The ground-state spin of spins 2 on a polyhedron of 12 triangles and 4 quadrilaterals

All 12 sites have spin s = 2. H = Σ J Sᵢ·Sⱼ over 26 bonds:
J = 1 on the path 1–2–…–12, 1–4, 1–5, 1–9, 2–9, 2–11, 3–6, 3–11, 4–6, 5–7, 5–8, 6–12, 7–12, 8–10, 9–11, 10–12
Without diagonalizing, which total spin from 0 to 24 has the least energy E(S)? M is the total Sᶻ.

Bounds are rounded outwards (lower ones down, upper ones up). Differences and the percentage come from the printed bounds.

Lieb–Mattis fails on the loop 1–2–9–1, with its 3 antiferromagnetic bonds. A best collinear state turns 3, 5, 7, 9, 10 down and frustrates 1–2, 1–4, 2–11, 4–6, 5–7, 6–12, 9–10, 11–12, for an energy −104 + 2×32 = −40 and |M| = 4. Others tie with it at |M| = 0 and 8.

S(A) sums the spins on the sites A, and a ⊗ b → c gives the sizes of two spins and of their sum. In a coupled state Sᵢ acts as gᵢS(A) (projection theorem), with g = 1 at first. Joining A to B adds the energy K times the product S(A)·S(B), where K = Σ J gᵢgⱼ over the bonds between them:
  Align S(1,6,8,11) to 8: g = 1/4.
  Align S(2,4,7,10) to 8: g = 1/4.
  Align S(3,5,9,12) to 8: g = 1/4.
  S(1,6,8,11) with S(3,5,9,12), 8 ⊗ 8 → 7: product (56 − 72 − 72)/2 = −44, K = 10×1×(1/4)×(1/4) = 0.625, energy −27.5; g scales by 1/2 and 1/2.
  S(1,3,5,6,8,9,11,12) with S(2,4,7,10), 7 ⊗ 8 → 1: product (2 − 56 − 72)/2 = −63, K = 16×1×(1/8)×(1/4) = 0.5, energy −31.5.
So min E ≤ −27.5 − 31.5 = −59, with S = 1. A matrix-product state certifies E(1) ≤ −64.296. Any sector with a lower bound above that is out.

Split H − 4M into solvable pieces and their symmetry images, whose minima add up to a lower bound. M′ is a piece's own M:
  S₅·S₆ is least at 2 ⊗ 2 → 0: −6; likewise S₉·S₁₁
  0.5 S(1,2,9)² − 2M′ is least at spin 1: 0.5×2 − 2×1 = −1 [8 images]
The pieces' fields total 2×2 = 4 on every site. Subtract the squares' s(s+1) terms, 72. The sum is −2×6 − 8×1 − 72 = −92, so at M = S, E(S) ≥ −92 + 4S. That reaches −64.296 at S ≈ 6.93, and excludes S ≥ 7.

A moment bound minimizes ⟨H⟩ requiring only ⟨O†O⟩ ≥ 0 for spin polynomials O of a given degree (at degree 3, scalars and vectors on connected sites), and that S² acts as S(S+1) in the moments used. Optimality adds two facts about a sector's lowest state: ⟨[H, Sᵢ·Sⱼ×Sₖ]⟩ = 0, and ⟨[O, [H, O]]⟩ ≥ 0 for O = Σ c Sᵢ·Sⱼ. Certified bounds on E(S) (costs are for S = 1), with a dash where one wasn't run:
S | multiplets | degree 1 (15 moments, <0.1 s) ≥ | degree 2 (348, 0.3 s) ≥ | + optimality (348, 0.4 s) ≥ | + degree 3 (3060, 12 s) ≥ | trial ≤
0 | 383,251 | −80.461 | −65.701 | −65.373 | −64.434 | −64.132
1 | 1,106,886 | −81.345 | −65.852 | −65.527 | −64.645 | −64.296
2 | 1,709,566 | −81.111 | −65.318 | −65.015 | −64.182 | −63.834
3 | 2,134,286 | −80.170 | −64.118 | – | – | –
4 | 2,353,626 | −78.556 | −62.278 | – | – | –
5 | 2,371,666 | −76.296 | −59.849 | – | – | –
6 | 2,219,426 | −73.426 | −56.858 | – | – | –
The spins not listed are already excluded.

Degree 1 removes none; degree 2 removes S = 3 to 6; optimality removes none; degree 3 removes S = 2. E(1) is enclosed to 0.349 (0.54% of 64.296). The bounds don't decide between S = 0 and 1. The trial energy for S = 0 is 0.164 above that for 1, and E(0) is enclosed to 0.302.

Uncertified mean ⟨Sᶻᵢ⟩ at M = S = 1 in the last relaxation (trial state in brackets): −0.53 (−0.57) on {1,3,8,12}, 0.99 (1.01) on {2,4,7,10}, −0.21 (−0.20) on {5,6,9,11}. Over all sites they add up to M, apart from rounding.